Lower bounds from spin-reflection positivity for a hexagonal prism in the attractive Hubbard model

The 12 sites have one orbital each, and the 18 bonds are 1–2–3–4–5–6, 7–8–9–10–11–12, 1–6, 1–7, 2–8, 3–9, 4–10, 5–11, 6–12 and 7–12. The Hamiltonian is H = −t Σ hᵢⱼ + U Σ nᵢ↑nᵢ↓, where hᵢⱼ = Σσ (c†ᵢσ cⱼσ + h.c.) hops along a bond. Here t = 1 and U = −3, so energies are in units of t.

E(N) is the lowest energy of this finite lattice model with N electrons. We certify E(4) and its even neighbours.

Bounds are rounded outwards (lower ones down, upper ones up), unless marked ≈. Differences and percentages come from the printed numbers, and errors marked < are rounded up.

Every multiplet of 4 electrons has a state with two of each spin. Its amplitudes form a 66×66 matrix W, indexed by the up and down occupations a and b. H acts as L(W) = TW + WT + D∘W, where T is the one-body operator for two spinless fermions, ∘ multiplies entries and D(a, b) = −3a·b. So D is minus a Gram matrix.

Replacing a Hermitian W by |W| can't raise that term and changes no other, so some lowest state has W₀ ⪰ 0 (Lieb). If W ≻ 0 and L(W) ⪰ eW, then E(4) tr(W₀W) = tr(W₀L(W)) ≥ e tr(W₀W). This matrix form of Barta's bound needs only 66×66 factorizations for 4,356 amplitudes. The one-electron levels are ±3, ±2 (twice), ±1 and 0 (four times). W = 1 has L(W) = 2T − 6, so the lowest two give e ≈ 2×(−5.000) − 6 = −16.000. The best determinant found gives −11.18713 and a converged Lanczos vector −12.00272. Errors below are measured from the latter, as shares of the correlation energy between the two, 0.81559.

The matrix exp(−βT) is a number-projected BCS state, and multiplying its entries by exp(−gD), a Gutzwiller factor, keeps it positive. With tr W² = 1 and δ = 10⁻⁷ added to the diagonal, the largest e and the Rayleigh quotient bracket E(4) (a dash is below −100):

β | g = 0 | g = 0.05 | g = 0.1 | g = 0.2 | g = 0.3
0.3 | [−13.3, −10.4] | [−13.5, −10.1] | [−13.7, −9.7] | [−14.1, −9.0] | [−14.5, −8.3]
0.5 | [−20.8, −11.43] | [−12.69, −11.28] | [−12.91, −11.02] | [−13.4, −10.3] | [−13.8, −9.4]
0.7 | [−62, −11.69] | [−17.4, −11.72] | [−12.46, −11.62] | [−12.88, −11.09] | [−13.4, −10.2]
1.5 | [–, −11.50] | [−34, −11.75] | [−17.6, −11.910] | [−12.87, −11.88] | [−12.60, −11.40]
3 | [–, −11.30] | [−42, −11.57] | [−26, −11.77] | [−16.8, −11.88] | [−15.9, −11.55]
10 | [–, −11.25] | [–, −11.52] | [–, −11.72] | [–, −11.86] | [–, −11.55]

The best lower bound here, at β = 0.7 and g = 0.1, errs by 56%, and the best upper bound, at β = 1.5 and g = 0.1, by 11%. The latter state's own lower bound is worse than that of W = 1. Lanczos vectors grown from W = 1 needn't be positive, so δ is tuned for their lower bounds.

steps | least eigenvalue of W | δ | E(4) ≥ | error | E(4) ≤ | error
4 | −0.01 | 0.03 | −12.55 | 67% | −11.529 | 58%
8 | 9×10⁻⁵ | 0.01 | −12.34 | 41% | −11.9959 | 0.84%
12 | 0.002 | 0.001 | −12.026 | 2.9% | −12.00271 | 0.0012%
16 | 0.002 | 3×10⁻⁵ | −12.0040 | 0.16% | −12.00272 | <0.002%

After 38 Lanczos steps, W's eigenvalues begin 0.641, 0.641, 0.196, 0.154 and 0.133. With δ = 10⁻⁷ it proves −12.00273 ≤ E(4) ≤ −12.00272, in 0.01 s. Other sectors go the same way.

N | size of W | free electrons | E(N) ≥ | E(N) ≤ | E(N) − E(N − 2)
2 | 12 | −6.000 | −6.5058 | −6.5057 | –
4 | 66 | −10.000 | −12.0028 | −12.0027 | [−5.4971, −5.4969]
6 | 220 | −14.000 | −17.2573 | −17.2572 | [−5.2546, −5.2544]
8 | 495 | −16.000 | −21.3718 | −21.3717 | [−4.1146, −4.1144]

So at N = 4 the next pair costs 0.2423 to 0.2427 more than the last, against 0.000 for free electrons.